Ground state of 9 particles with the Yukawa repulsion exp(−0.5r)/r in a 3D harmonic trap

9 identical classical particles move in 3 dimensions, each with the energy U = ρ²/2 at distance ρ from the centre. Each of the 36 pairs adds v = exp(−0.5r)/r, with r the straight-line distance. Enclose the lowest energy E₀ over all configurations.

Bounds are rounded outwards (lower ones down, upper ones up). Gaps come from the printed bounds.

The tangent in r² at r = 1.9 gives v ≥ 0.402 − 0.054975r² (rounded outwards). As Σ_pairs r² ≤ 9 Σρ², each particle is left with U − 0.494775ρ² ≥ 0, and E₀ ≥ 14.47.

The best of 600 numerical descents (point group D3h), with its particles grouped by ρ, and with distances and energies from the unrounded positions:
particles | ρ | nearest r | ΣU | Σv within
9 | 1.29 to 1.31 | 1.48 | 7.61299 | 8.13403
The total, verified and rounded up, gives E₀ ≤ 15.748.

Let K(x, x′) = Σ_m K_m(ρ, ρ′) P_m(cos γ), with Legendre polynomials of the angle γ at the centre. If each K_m is a positive semidefinite form in a few functions of ρ, then Σ_ij K, with i = j included, is a sum of squares. Subtracting it and sharing the one-body terms among the pairs gives E₀ ≥ 36 min [v − 2K(x, x′) + W(x) + W(x′)] with W = [U − K(x, x)]/8. With functions adapted to the trial configuration above, a semidefinite program picks K at sampled positions, and the minimum is then bounded rigorously on small cells, and far out by the growth of U. Its dual, the relaxed optimum, is a pair distribution that no configuration need have. The table gives its (uncertified) particle count and mean ρ. Gaps are relative to 9a|v′(a)| = 5.05, with a = 1.48 the median nearest distance.
functions for m = 0, 1, … | relaxed optimum | lower bound | gap | seconds
3 1 | 9 at 1.26 | 14.54 | 24% | 6.3
3 1 1 1 | 9 at 1.23 | 15.282 | 9.2% | 6.2
4 2 2 1 1 1 | 9 at 1.3 | 15.709 | 0.77% | 8.0
5 3 2 2 2 1 1 | 9 at 1.3 | 15.709 | 0.77% | 7.3
5 4 3 3 2 2 1 1 1 0 1 | 9 at 1.3 | 15.724 | 0.48% | 7.0

A harmonic costs nothing on a thin shell where its own sum vanishes. On the trial's largest row, the unrounded angles give Σ_ij P_m(cos γ) = 0, 0.003, 0.44, 1.78, 29.81, 9.49, 0.13, 7.79, 3.83, 18.33 for m = 1 to 10. Of the best kernel's gap of 0.024 (with shares from unrounded values), 50% is the trial's Σ_ij K, led by m = 3 (48%). Passing from sampled positions to whole cells loses 3%, and the rest is pairs above the minimum.

In all, 15.724 ≤ E₀ ≤ 15.748, a gap of 0.48% against the tangent's 25%.